Sum-rule bounds on the Van Vleck susceptibility of chloramine

Chloramine, NH₂Cl, has the mirror plane yz, with z pointing from N to Cl and the NH₂ bisector tilted by ω from −z towards +y. It has N–H = 1.02 Å, N–Cl = 1.77 Å, ∠HNH = 105° and ω = 67°. Ĥ is the Coulomb Hamiltonian of 8 electrons (18 more are frozen) in 8 orbitals: 8a′² 9a′² 3a″² 10a′² of Hartree–Fock (RHF) in aug-cc-pVDZ, and the 4 virtual combinations spanning their coupled response to a magnetic field along y. Its rounded integrals define a finite-basis problem, not the continuum one. Energies are in Eh, with totals counted from E(RHF) = −515.082 Eh. The Fock levels are 8a′ −0.604 (49% on N), 9a′ −0.532 (53% on Cl), 3a″ −0.457 (94% on Cl), 10a′ −0.414 (60% on Cl), v₁ 0.264, v₂ 0.406, v₃ 0.715 and v₄ 1.018. Percentages are uncertified weights of orbitals on sets of like atoms and, below, of vectors in excitations i → a of the RHF determinant (only the largest are listed).

ψ is the lowest of 900 ¹A′ states (in Cs). An excited state n, at ω above it, has strength s = |⟨n|L_y|ψ⟩|², with the electrons' angular momentum taken about the centre of nuclear charge. Bound ξ_yy = ½Σs/ω in atomic units, from the sums m_k = Σsωᵏ, which are expectation values in ψ, and a sharp floor under ω. Bounds are rounded outwards. Widths are taken from the printed bounds; other table entries, intermediate steps and diagnostics use unrounded values.

L_y takes ψ into 864 excited ¹A″ states, as 34% 3a″ → v₁, 27% 10a′ → v₂ and 14% 9a′ → v₃. The lowest (93% 3a″ → v₁) has ω ≥ Δ = 0.440. Both ψ and Δ come from an untimed diagonalization, and are then verified. The sums are m₀ = 8.36976, m₁ = 5.83781, m₂ = 4.75149 and m₃ = 4.45656. Putting every ω at Δ gives Unsöld's ξ_yy ≤ ½m₀/Δ = 4.1849/0.440 ≈ 9.52. The mean is a₁ = m₁/m₀ = 0.69749, so by convexity ξ_yy ≥ 4.1849/0.69749 ≈ 5.99. With the variance b₁² = m₂/m₀ − a₁² ≈ 0.08121, the worst case is a 2×2 matrix with elements a₁, b₁ and a* that has one level at Δ. That needs a* = 0.440 + 0.08121/(0.69749 − 0.440) ≈ 0.7554, so ξ_yy ≤ 4.1849/(0.69749 − 0.08121/0.7554) ≈ 7.10. From m₃ the true element is a₂ ≈ 0.9834, and 4.1849/(0.69749 − 0.08121/0.9834) ≈ 6.805 is a lower bound again. In general the sums through m_2k fix k Lanczos steps, and ξ_yy = ½m₀/(a₁ − b₁²/(a₂ − b₂²/…)). As the derivatives of 1/ω alternate in sign, this is too low when cut off after a_k (Gauss), and too high when closed by the a* that puts a pole at Δ (Radau):
k | a_k | b_k | a* | ξ_yy ≥ | ≤ | width/middle
1 | 0.6975 | 0.2850 | 0.7554 | 5.99 | 7.10 | 17%
2 | 0.9834 | 0.2264 | 0.6648 | 6.805 | 6.885 | 1.2%
3 | 1.196 | 0.5270 | 0.9624 | 6.847 | 6.862 | 0.22%
4 | 1.656 | 0.7596 | 1.272 | 6.8548 | 6.8583 | 0.051%
5 | 1.984 | 1.024 | 1.912 | 6.8566 | 6.8577 | 0.016%

The 5 steps take 3 ms. At k = 2, Gauss puts the rounded strengths 6.061 at 0.522 and 2.309 at 1.159, and Radau 3.165 at 0.440, 3.538 at 0.678 and 1.667 at 1.228. The uncertified spectrum's main lines are 1.82 at 0.441 (93% 3a″ → v₁), 3.73 at 0.543 (92% 10a′ → v₂) and 0.507 at 0.942 (86% 9a′ → v₃). Radau's pole at Δ gives 52% of its bound, and the real level 30% of ξ_yy. The upper side has 34% of the unrounded slack.

For comparison, coupled Hartree–Fock with all electrons and all of aug-cc-pVDZ gives ξ_yy = 13.8 (uncertified).

Changing N–Cl from 1.77 Å, with new orbitals:
N–Cl | Δ | m₀ | a₁ | b₁ | ξ_yy at k = 1 | at k = 5
1.50 Å | 0.411 | 7.768 | 0.6333 | 0.360 | [6.13, 7.73] | [7.4309, 7.4327]
2.10 Å | 0.347 | 9.730 | 0.7151 | 0.236 | [6.80, 8.07] | [7.7841, 7.7853]
2.40 Å | 0.211 | 11.49 | 0.7158 | 0.228 | [8.02, 10.44] | [10.0429, 10.0466]
2.80 Å | 0.086 | 14.21 | 0.7183 | 0.223 | [9.89, 17.05] | [16.237, 16.284]

So ξ_yy is lower at 1.77 Å than at any other value shown.